Stability against breakup of ⁹Be p̄ π⁻ μ⁻

Four point charges move in continuous three-dimensional space, with H = Σ pᵢ²/2mᵢ + Σᵢ<ⱼ qᵢqⱼ/rᵢⱼ and ħ = 1. Particles 1 to 4 are ⁹Be, p̄, π⁻, μ⁻, with charges +4, −1, −1, −1 and masses 79.43, 8.88, 1.321, 1 in muon masses, so that energies are in muonic hartree. Only Coulomb forces act, and nothing decays. E is the bottom of the spectrum, at zero total momentum. Labels such as 12 name groups of particles. Is there a bound state, and by how much?

All bounds are rounded outwards (lower ones down, upper ones up). Percentages come from the printed numbers and, except the first trial function's, are rounded down.

By the HVZ theorem the continuum starts at the lowest breakup into two fragments. A trial energy proves binding only against lower bounds on those. A fragment with no attraction counts as 0, and a pair with attraction −g/r and ν = 1/mᵢ + 1/mⱼ has −g²/(2ν). Triples are bounded below by a verified local energy (Barta) or by their pairs. Upper bounds come from Gaussians or from their own breakups. Rounded outwards:
12 (⁹Be p̄): g = 4, ν = 1/79.43 + 1/8.88, energy [−63.897, −63.896]
13 (⁹Be π⁻): g = 4, ν = 1/79.43 + 1/1.321, energy [−10.396, −10.395]
14 (⁹Be μ⁻): g = 4, ν = 1/79.43 + 1, energy [−7.901, −7.900]
123 (⁹Be p̄ π⁻): [−69.959, −69.844], at least 9.3% below its pair 12
124 (⁹Be p̄ μ⁻): [−68.505, −68.387], at least 7.0% below its pair 12
134 (⁹Be π⁻ μ⁻): [−15.701, −15.675], at least 50% below its pair 13

The breakups are:
fragments | their charges | energy
123 + 4 | +2, −1 | [−69.959, −69.844]
124 + 3 | +2, −1 | [−68.505, −68.387]
12 + 34 | +3, −2 | [−63.897, −63.896]
134 + 2 | +2, −1 | [−15.701, −15.675]
13 + 24 | +3, −2 | [−10.396, −10.395]
14 + 23 | +3, −2 | [−7.901, −7.900]
234 + 1 | −3, +4 | 0
The lowest is 123 + 4. If the lowest breakup has oppositely charged fragments, their 1/r tail binds them. Here every breakup is of that type. So the system is bound whatever a trial function gives.

A first trial function is exp(−Σ aᵢⱼrᵢⱼ²), with a₁₂ = 290, a₁₃ = 3.9, a₁₄ = 1.6 and the rest zero. Its kinetic energy is (3/2)Σaν ≈ (3/2)(290 × 0.1252 + 3.9 × 0.7696 + 1.6 × 1.013) ≈ 61.4. Each ⟨1/r⟩ is √(8/(πΩ)), where Ω is the pair's resistance in a network of conductances aᵢⱼ: Ω₁₂ = 0.003448, Ω₁₃ = 0.2564, Ω₁₄ = 0.6250, Ω₂₃ = 0.2599, Ω₂₄ = 0.6284, Ω₃₄ = 0.8814. The potential energy is −4 × 27.18 − 4 × 3.151 − 4 × 2.019 + 3.130 + 2.013 + 1.700 ≈ −122.6. The total, about −61.2, is 13% short of −69.959.

Sums of such Gaussians, with every aᵢⱼ locally optimized as a random search adds terms, under a growing cap on their widths, give in ball arithmetic the upper bounds U. Margins are relative, and rounded down.
Gaussians | U | margin below −69.959 | below −69.844 (no proof) | seconds
1 | −61.1 | −12.7% | −12.6% | 0.03
3 | −69.6 | −0.514% | −0.350% | 0.09
8 | −71.8 | 2.63% | 2.80% | 0.3
20 | −72.290 | 3.33% | 3.50% | 1.1
60 | −72.384 | 3.46% | 3.63% | 2.9
200 | −72.391 | 3.47% | 3.64% | 14
With one Gaussian, this search's gain over the function above is lost in the rounding.

U first passes −69.959 with eight Gaussians. The system is bound, by at least 2.43. A separate splitting of H into triples gives E ≥ −72.59, so the binding energy is at most 2.75.

In the last trial state (⟨1/r⟩ is rounded so as to raise the energy, and ⟨r⟩ is uncertified):
pairs | qᵢqⱼ | ⟨1/r⟩ | ⟨r⟩ | ⟨r⟩ of the pair alone
12 | −4 | 31.895 | 0.0471 | 0.0470
13 | −4 | 3.7263 | 0.413 | 0.289
14 | −4 | 2.5500 | 0.608 | 0.380
23 | +1 | 3.6313 | 0.416 | –
24 | +1 | 2.5152 | 0.611 | –
34 | +1 | 1.7596 | 0.776 | –